Ising model on the stuffed honeycomb lattice, with J₁, J₁′, J₂, J₂′ and h

The infinite stuffed honeycomb lattice consists of the integer points (x, y), of type A where x − y is divisible by 3 and B elsewhere, with metric R² = x² + xy + y². Each site has a spin σ = ±1, and H = Σ J σᵢσⱼ − Σ h σᵢ, counting each pair once, with couplings labelled by symmetry class.

class | R² | example | pairs per site
1 | 1 | (0,0) to (1,0), A–B | 2
1′ | 1 | (1,0) to (0,1), B–B | 1
2 | 3 | (2,0) to (0,1), B–B | 2
2′ | 3 | (0,0) to (1,1), A–A | 1

Bound the ground-state energy per site, E₀, for (J₁, J₁′, J₂, J₂′, h) = (20, 14, 3, 6, 121), (5, −3, 2, 4, 7) and (3, 2, −3, 2, 1).

With spatial averages M = ⟨σ⟩ and C = ⟨σᵢσⱼ⟩, the energy per site is E = 2J₁C₁ + J₁′C₁′ + 2J₂C₂ + J₂′C₂′ − (1/3)hM_A − (2/3)hM_B. An inequality that holds in every state of a small cluster can be averaged over all the cluster's symmetry images. That makes it a linear constraint on these moments in any configuration, periodic or not. Below, a, b, c, … are the values on a cluster's sites, in order, and brackets give the classes of their pairs. Each step adds a constraint that the last optimum violates, and minimizes E again. The steps were picked from a wider search, with the final certificate known.

For (20, 14, 3, 6, 121), E = −(121/3)M_A − (242/3)M_B + 40C₁ + 14C₁′ + 6C₂ + 6C₂′. Term by term, E ≥ −187 at the moments (M_A, M_B, C₁, C₁′, C₂, C₂′) = (1, 1, −1, −1, −1, −1).
On the pair a (0,0), b (1,0) [types AB; in class 1], L₁ = ⟨(1−a)(1−b)⟩ = 1 − M_A − M_B + C₁ ≥ 0. It was −2 at the last optimum; now linear programming gives E ≥ −107 at (1, 1, 1, −1, −1, −1).
On (1,0), (0,1) [types BB; in class 1′], L₂ = ⟨(1−a)(1−b)⟩ = 1 − 2M_B + C₁′ ≥ 0. It was −2; now E ≥ −79 at (1, 1, 1, 1, −1, −1).
On (2,0), (0,1) [types BB; in class 2], L₃ = ⟨(1−a)(1−b)⟩ = 1 − 2M_B + C₂ ≥ 0. It was −2; now E ≥ −67 at (1, 1, 1, 1, 1, −1).
On (0,0), (1,1) [types AA; in class 2′], L₄ = ⟨(1−a)(1−b)⟩ = 1 − 2M_A + C₂′ ≥ 0. It was −2; now E ≥ −200/3 at (0, 1, 0, 1, 1, −1).
On the equilateral triangle a (2,−1), b (0,0), c (1,1) [types AAA; all pairs in class 2′], ⟨(a+b+c)²⟩ = 3 + 6C₂′ ≥ 1, as the sum is odd, so L₅ = 1 + 3C₂′ ≥ 0. It was −2; now E ≥ −565/9 at (1/3, 1, 1/3, 1, 1, −1/3).
The certificate is E + 565/9 = 40L₁ + 14L₂ + 6L₃ + (1/6)L₄ + (35/18)L₅ + (2/3)(1 − M_B), in which no term is negative. From above, a search of periodic cells suggests σ = −1 only at (0,0), with periods (3,0), (0,3) (9-site √3×√3 cell). Per cell 6 of 18, 0 of 9, 0 of 18 and 6 of 9 pairs are antiparallel, which matches the optimum, so E₀ = −565/9.
Relative to the ordering energy (a uniformly random configuration’s energy minus this one’s), 565/9, the gap went 198%, 70%, 26%, 6.7%, 6.2%, 0, and dropping one constraint reopens it to 115% (L₁), 45% (L₂), 19% (L₃), 0.35% (L₄) or 6.2% (L₅). For general couplings the multipliers are 2J₁ on L₁, J₁′ on L₂, 2J₂ on L₃, (h − 6J₁)/6 on L₄, (6J₁ + 6J₂′ − h)/18 on L₅ and (2h − 6J₁ − 6J₁′ − 12J₂)/3 on (1 − M_B). Varying h alone, the proof holds for 120 ≤ h ≤ 156. Below 120 the structure is beaten by σ = −1 only at (0,0), (2,2), with periods (3,0), (0,3) (9-site √3×√3 cell), with moments (−1/3, 1, −1/3, 1, 1, −1/3). Above 156 it is beaten by σ = +1 everywhere, with moments (1, 1, 1, 1, 1, 1).

For (5, −3, 2, 4, 7), E = −(7/3)M_A − (14/3)M_B + 10C₁ − 3C₁′ + 4C₂ + 4C₂′. With L₁ to L₅, E ≥ −55/3 at (0, 0, −1, 1, −1, −1/3).
On (0,0), (1,0), (1,1) [types ABA; ab, bc in class 1; ac in 2′], (a+b+c)² ≥ 1 gives L₆ = 1 + 2C₁ + C₂′ ≥ 0. It was −4/3; now E ≥ −79/6 at (1/2, 0, −1/2, 1, −1, 0).
On (1,0), (2,0), (0,1) [types BBB; ab, ac in 1′; bc in 2], (b+c−a)² ≥ 1 gives L₇ = 1 − 2C₁′ + C₂ ≥ 0. It was −2; now E ≥ −61/6 at (1/2, 0, −1/2, 0, −1, 0).
On (−1,0), (0,0), (0,1) [types BAB; ab, bc in 1; ac in 2], (a+b+c)² ≥ 1 gives L₈ = 1 + 2C₁ + C₂ ≥ 0. It was −1; now E ≥ −28/3 at (1/3, 1/3, −1/3, 1/3, −1/3, −1/3).
On the centred triangle a (1,−1), b (−1,0), c (0,0), d (0,1) [types BBAB; ac, bc, cd in 1; ab, ad, bd in 2], ⟨(a+b+c+d−1)²⟩ = 5 − 2M_A − 6M_B + 6C₁ + 6C₂ ≥ 1, so L₉ = 2 − M_A − 3M_B + 3C₁ + 3C₂ ≥ 0. It was −4/3; now E ≥ −76/9 at (0, 2/3, −1/3, 2/3, 1/3, −1/3).
On the centred triangle a (1,−1), b (1,0), c (2,0), d (0,1) [types BBBB; ab, bc, bd in 1′; ac, ad, cd in 2], ⟨(a−b+c+d−1)²⟩ = 5 − 4M_B − 6C₁′ + 6C₂ ≥ 1, so L₁₀ = 2 − 2M_B − 3C₁′ + 3C₂ ≥ 0. It was −1/3; now E ≥ −74/9 at (1/3, 1/3, −1/3, 5/9, 1/9, −1/3).
On a (2,−1), b (0,0), c (1,0), d (2,0), e (0,1), f (1,1) [types AABBBA], add these lines, whose means follow the arrows:
  −(a + b + f) → −3M_A
  −(c + d + e) → −3M_B
  ac + ad + bc + be + cf + df + ef → 7C₁
  de → C₂
  af + bf → 2C₂′
Over 2⁶ states the least sum is −4, so L₁₁ = 4 − 3M_A − 3M_B + 7C₁ + C₂ + 2C₂′ ≥ 0. It was −8/9; now E ≥ −38/5 at (−1/5, 3/5, −1/3, 7/15, 1/5, −1/3).
The certificate is E + 38/5 = (2/15)L₃ + (1/15)L₅ + (34/15)L₆ + (1/30)L₉ + L₁₀ + (23/30)L₁₁. Take σ = −1 only where 4x − y ≡ 0, 2, 7, 9, 12 mod 15 (15-site cell). Per cell 20 of 30, 4 of 15, 12 of 30 and 10 of 15 pairs are antiparallel, which matches the optimum, so E₀ = −38/5.
Relative to the ordering energy, 38/5, the gap went 141%, 73%, 34%, 23%, 11%, 8.2%, 0, and dropping one constraint reopens it to 0.31% (L₃), 1.3% (L₅), 22% (L₆), 0.39% (L₉), 5.3% (L₁₀) or 8.2% (L₁₁). As M_B = 3/5 − (4/5)L₃ + (1/10)L₅ − (1/10)L₆ + (3/10)L₉ − (1/10)L₁₁, any configuration within ε of E₀ has 3/5 − 6ε ≤ M_B ≤ 3/5 + 9ε.

For (3, 2, −3, 2, 1), E = −(1/3)M_A − (2/3)M_B + 6C₁ + 2C₁′ − 6C₂ + 2C₂′. With L₁ to L₁₁, E ≥ −12 at (0, 0, −1, −1, 1, 1).
On (0,0), (1,0), (0,1) [types ABB; ab, ac in 1; bc in 1′], (a+b+c)² ≥ 1 gives L₁₂ = 1 + 2C₁ + C₁′ ≥ 0. It was −2; now E ≥ −29/3 at (1/3, 1/3, −1/3, −1/3, 1, −1/3).
On the rhombus a (0,0), b (1,0), c (0,1), d (1,1) [types ABBA; ab, ac, bd, cd in 1; bc in 1′; ad in 2′], ⟨(a+b+c+d−1)²⟩ = 5 − 4M_A − 4M_B + 8C₁ + 2C₁′ + 2C₂′ ≥ 1, so L₁₃ = 2 − 2M_A − 2M_B + 4C₁ + C₁′ + C₂′ ≥ 0. It was −4/3; now E ≥ −85/9 at (−1/3, 1/3, −1/3, −1/3, 1, −1/3).
On the centred triangle a (2,−1), b (0,0), c (1,0), d (1,1) [types AABA; ac, bc, cd in 1; ab, ad, bd in 2′], ⟨(a+b+c+d+1)²⟩ = 5 + 6M_A + 2M_B + 6C₁ + 6C₂′ ≥ 1, so L₁₄ = 2 + 3M_A + M_B + 3C₁ + 3C₂′ ≥ 0. It was −2/3; now E ≥ −28/3 at (0, 0, −1/3, −1/3, 1, −1/3).
On (0,0), (2,0), (0,1) [types ABB; ac in 1; bc in 2; ab in a further class 3, with R² = 4], (a−b+c)² ≥ 1 gives 1 + C₁ − C₂ − C₃ ≥ 0. On a (2,−1), b (0,0), c (1,0), d (0,1), e (1,1) [types AABBA; ac, bc, bd, ce, de in 1; cd in 1′; ab, ae, be in 2′; ad in 3], ⟨(a+b+c+d+e)²⟩ = 5 + 10C₁ + 2C₁′ + 6C₂′ + 2C₃ ≥ 1, so 2 + 5C₁ + C₁′ + 3C₂′ + C₃ ≥ 0. Adding these two cancels C₃ and leaves L₁₅ = 3 + 6C₁ + C₁′ − C₂ + 3C₂′ ≥ 0. It was −4/3; now E ≥ −79/9 at (1/3, 0, 0, −1, 1, −1/3).
The certificate is E + 79/9 = (1/6)L₂ + (1/9)L₅ + (7/6)L₁₂ + (1/6)L₁₃ + (1/2)L₁₅ + (11/2)(1 − C₂). Take σ = −1 only at (0,0), (1,0), (2,1), (0,2), with periods (3,0), (0,3) (9-site √3×√3 cell). Per cell 9 of 18, 9 of 9, 0 of 18 and 6 of 9 pairs are antiparallel, which matches the optimum, so E₀ = −79/9.
Relative to the ordering energy, 79/9, the gap went 37%, 10%, 7.6%, 6.3%, 0, and dropping one constraint reopens it to 3.8% (L₂), 13% (L₁₂), 0.63% (L₁₃) or 6.3% (L₁₅). Dropping just L₅ costs nothing. For general couplings the multipliers are h/6 on L₂, (9J₁′ + 6J₂′ − 9J₁ − h)/18 on L₅, (9J₁′ − 3J₁ − 2h)/6 on L₁₂, h/6 on L₁₃, (J₁ − J₁′)/2 on L₁₅ and (J₁′ − J₁ − 4J₂)/2 on (1 − C₂). Varying h alone, the proof holds for 0 ≤ h ≤ 3. Above 3 the structure is beaten by σ = −1 on type A and σ = +1 on type B, with moments (−1, 1, −1, 1, 1, 1).

The searches whose results were kept took 0.8 s.